A particle in a convex heptagon

The vertices are A(0, 0), B(3, 0), C(7, 1), D(8, 2), E(8, 4), F(4, 6) and G(0, 4). Bound the lowest eigenvalue λ of the continuum −∇² with hard walls.

Bounds are rounded outwards (lower ones down, upper ones up), and mean energies are rounded up. Gaps and errors come from the printed bounds.

Each side has a linear function d that vanishes on it, and a point's distance from it is d/|∇d|.

side | function | length | value at (4, 3) | length/distance
AB | d₁ = y | 3 | 3 | 1
BC | d₂ = 4y + 3 − x | √17 | 11 | 17/11
CD | d₃ = y + 6 − x | √2 | 5 | 2/5
DE | d₄ = 8 − x | 2 | 4 | 1/2
EF | d₅ = 16 − x − 2y | 2√5 | 6 | 5/3
FG | d₆ = x + 8 − 2y | 2√5 | 6 | 5/3
GA | d₇ = x | 4 | 4 | 1

The area is S = 36.5, the perimeter P = 23.4816, and the last column adds up to Q = 7.7788. As 2d₂ + d₅ + 3d₆ = 46, the inradius is R ≤ 46/(2√17 + √5 + 3√5) ≤ 2.676. With j = 2.4048255… the first zero of J₀, the classical inequalities for convex regions give:

name | inequality | bound
Hersch | λ ≥ (π/2R)² | 0.3445
Makai | λ ≥ (πP/4S)² | 0.2552
Faber–Krahn | λ ≥ πj²/S | 0.4977
Pólya–Szegő | λ ≤ j²Q/2S | 0.6163
Pólya | λ ≤ (πP/2S)² | 1.022

Next, |∇ψ|² = (1/10)(∂xψ − 3∂yψ)² + (1/10)(3∂xψ + ∂yψ)². The longest chords in these directions are (23/13)×(1, −3) (between F and (75/13, 9/13)) and (8/3)×(3, 1) (between E and (0, 4/3)). On a chord t×v, the squared derivative along v costs at least π²/t², so λ ≥ π²(169/5290 + 9/640) ≥ 0.4540.

Barta's bound is the infimum of −∇²φ/φ for a positive φ. With φ = d₁^0.4 d₂^0.6 d₃^0.3 d₄^0.6 d₅^0.7 d₆^0.5 d₇^0.8 that ratio is

0.24/d₁² + 4.08/d₂² + 0.42/d₃² + 0.24/d₄² + 1.05/d₅² + 1.25/d₆² + 0.16/d₇² − 1.92/(d₁d₂) − 0.24/(d₁d₃) + 1.12/(d₁d₅) + 0.8/(d₁d₆) − 1.8/(d₂d₃) − 0.72/(d₂d₄) + 5.88/(d₂d₅) + 5.4/(d₂d₆) + 0.96/(d₂d₇) − 0.36/(d₃d₄) + 0.42/(d₃d₅) + 0.9/(d₃d₆) + 0.48/(d₃d₇) − 0.84/(d₄d₅) + 0.6/(d₄d₆) + 0.96/(d₄d₇) − 2.1/(d₅d₆) + 1.12/(d₅d₇) − 0.8/(d₆d₇).

Exact Bernstein coefficients on 12 triangles show it to be at least 0.392. At (4, 2.7), where d = (2.7, 9.8, 4.7, 4, 6.6, 6.6, 4), it is 0.3937. This bound is below Faber–Krahn's.

Crouzeix–Raviart elements prove λ₂ ≥ 1.11, so Temple's bound is mean − variance/(1.11 − mean). The trial states are d₁d₂d₃d₄d₅d₆d₇ times a polynomial. The mean energy and variance below belong to the polynomial that is best for Temple, and Rayleigh's upper bound has its own.

degree | terms | mean | variance | Temple | Rayleigh | gap/Rayleigh | time
0 | 1 | 0.692262 | 0.1957777 | 0.2236 | 0.692262 | 68% | 10 ms
1 | 3 | 0.6575 | 0.17573 | 0.2691 | 0.6293 | 57% | 10 ms
2 | 6 | 0.6329 | 0.16334 | 0.2905 | 0.5945 | 51% | 10 ms
4 | 15 | 0.6268 | 0.1426 | 0.3316 | 0.5734 | 42% | 20 ms
6 | 28 | 0.6142 | 0.1197 | 0.3727 | 0.5674 | 34% | 50 ms
8 | 45 | 0.6030 | 0.09614 | 0.4133 | 0.5655 | 27% | 80 ms

Lehmann–Goerisch with 871 quintic finite-element functions gives 0.5640689 ≤ λ ≤ 0.5640694. Measured from the latter, Temple's error at degree 8 is about 110 times Rayleigh's. At B, with 166.0°, ψ grows as r^1.08, but these polynomials as r².